Partition function of an Ising spin glass on a wheel of 11 spokes

Spins σ = ±1 on sites a to l have H = −ΣJσσ′ over 22 bonds.
J = 1: ab, ac, af, ag, aj, de, fg, gh, hi, ij, jk, kl
J = −1: ad, ae, ah, ai, ak, al, bc, bl, cd, ef
Bound ln Z at kT = 1.

Bounds are rounded outwards (lower ones down, upper ones up), and the gaps between them come from the printed numbers.

As a trial state, keep only the tree ad, ae, af, ai, al, bl, cd, fg, hi, jk, kl. Correlations multiply along it, with t = tanh(1) = 0.7616, so the other bonds' J⟨σσ⟩ are: ab via l, t²; ac via d, t²; ag via f, t²; ah via i, t²; aj via lk, −t³; ak via l, t²; bc via lad, −t⁴; de via a, t²; ef via a, t²; gh via fai, −t⁴; ij via alk, t⁴. Gibbs–Bogoliubov adds (7t² − t³ − t⁴)/T to 12 ln 2 + 11 ln cosh(1), so ln Z ≥ 16.371. Retuning the tree's correlations gives 17.332, with ae moving most, to −0.99.

If a random tree contains each bond with probability ρ, then H is the mean of tree models with couplings J/ρ, and convexity bounds ln Z from above. With the two trees
ab, ac, ad, ae, ai, aj, ef, fg, gh, jk, kl
af, ag, ah, ak, al, bc, bl, cd, de, hi, ij
equally likely, ln Z ≤ 12 ln 2 + 11 ln cosh(2) ≤ 22.893. Over all 39,601 spanning trees, ρ is the effective resistance: 89/199 on ab, ac, ad, ae, af, ag, ah, ai, aj, ak, al; 110/199 on bc, bl, cd, de, ef, fg, gh, hi, ij, jk, kl. That gives 22.911.

Any n sites can hold Σρ ≤ n − 1, and within that limit the best ρ evens out |J|/ρ. The densest part is the whole graph, with Σ|J| = 22 for eleven tree bonds. So ln Z ≤ 12 ln 2 + 11 ln cosh(2) ≤ 22.893, whatever the signs.

Splitting Z by the relative signs of some spins merges them into one, which feels the sum of their fields. Each line bounds one branch's ln Z with its own best ρ, after any constant ΣJσσ′/T among the merged spins.
a = j: field b + c − d − e + f + g − h − l; 1 + 11 ln 2 + 8 ln cosh(15/8) + 2 ln cosh(1) ≤ 19.133
a = −j: field b + c − d − e + f + g − h − 2i − 2k − l; −1 + 11 ln 2 + 10 ln cosh(21/10) ≤ 20.842
a = j = c: field −2d − e + f + g − h − l; 2 + 10 ln 2 + 5 ln cosh(2) + 4 ln cosh(1) ≤ 17.292
a = j = −c: field 2b − e + f + g − h − l; 10 ln 2 + 2 ln cosh(2) + 4 ln cosh(7/4) + 3 ln cosh(1) ≤ 15.230
a = −j = c: field −2d − e + f + g − h − 2i − 2k − l; 10 ln 2 + 6 ln cosh(13/6) + 2 ln cosh(2) + ln cosh(1) ≤ 18.935
a = −j = −c: field 2b − e + f + g − h − 2i − 2k − l; −2 + 10 ln 2 + 3 ln cosh(7/3) + 5 ln cosh(2) + ln cosh(1) ≤ 16.939
a = j = c = g: field −2d − e + 2f − l; 3 + 9 ln 2 + 3 ln cosh(7/3) + 4 ln cosh(1) ≤ 15.9221
a = j = c = −g: field −2d − e − 2h − l; 1 + 9 ln 2 + 3 ln cosh(2) + 5 ln cosh(1) ≤ 13.3823
a = j = −c = g: field 2b − e + 2f − l; 1 + 9 ln 2 + 4 ln cosh(2) + 3 ln cosh(1) ≤ 13.8397
a = j = −c = −g: field 2b − e − 2h − l; −1 + 9 ln 2 + 3 ln cosh(2) + 5 ln cosh(1) ≤ 11.3823
a = −j = c = g: field −2d − e + 2f − 2i − 2k − l; 1 + 9 ln 2 + 3 ln cosh(7/3) + 3 ln cosh(2) + 2 ln cosh(1) ≤ 17.0296
a = −j = c = −g: field −2d − e − 2h − 2i − 2k − l; −1 + 9 ln 2 + 2 ln cosh(5/2) + 4 ln cosh(2) + 2 ln cosh(1) ≤ 15.0331
a = −j = −c = g: field 2b − e + 2f − 2i − 2k − l; −1 + 9 ln 2 + 3 ln cosh(7/3) + 3 ln cosh(2) + 2 ln cosh(1) ≤ 15.0296
a = −j = −c = −g: field 2b − e − 2h − 2i − 2k − l; −3 + 9 ln 2 + 2 ln cosh(5/2) + 3 ln cosh(7/3) + 3 ln cosh(1) ≤ 13.1155
The table sums Z over these branches and those of further splits, giving each its own retuned tree for the lower bound. The spins are picked greedily for the upper bound, in an untimed search. Gaps are relative to ln Z − 12 ln 2, which by enumeration is 9.207.
spins merged | ln Z ≥ | ln Z ≤ | gap | time
aj | 17.443 | 21.009 | 39% | 0.08 s
ajc | 17.481 | 19.238 | 19% | 0.1 s
ajcg | 17.522 | 17.556 | 0.37% | 0.2 s
ajcge | 17.523 | 17.538 | 0.16% | 0.3 s
ajcgel | 17.525 | 17.527 | 0.022% | 0.2 s
ajcgelh | 17.525 | 17.526 | 0.011% | 0.1 s

Of eleven rings of 3 bonds, abc, agh, aij and ajk are frustrated; of eleven rings of 4 bonds, abcd, acbl, afgh, aghi, ahij and ajkl are frustrated. Enumeration gives the levels −16 (×2), −14 (×12), −12 (×38), −10 (×84), … and ln Z = 17.525. Bethe's choice ρ = 1 gives 17.861, which the bounds already show to be too high. At other temperatures, without branching, ln Z is bounded as follows.
T | tree ≥ | exact | reweighted ≤
4 | 8.80 | 9.04 | 9.64
2 | 10.78 | 11.12 | 13.09
1/2 | 32.79 | 32.80 | 44.70
1/4 | 64.69 | 64.70 | 88.70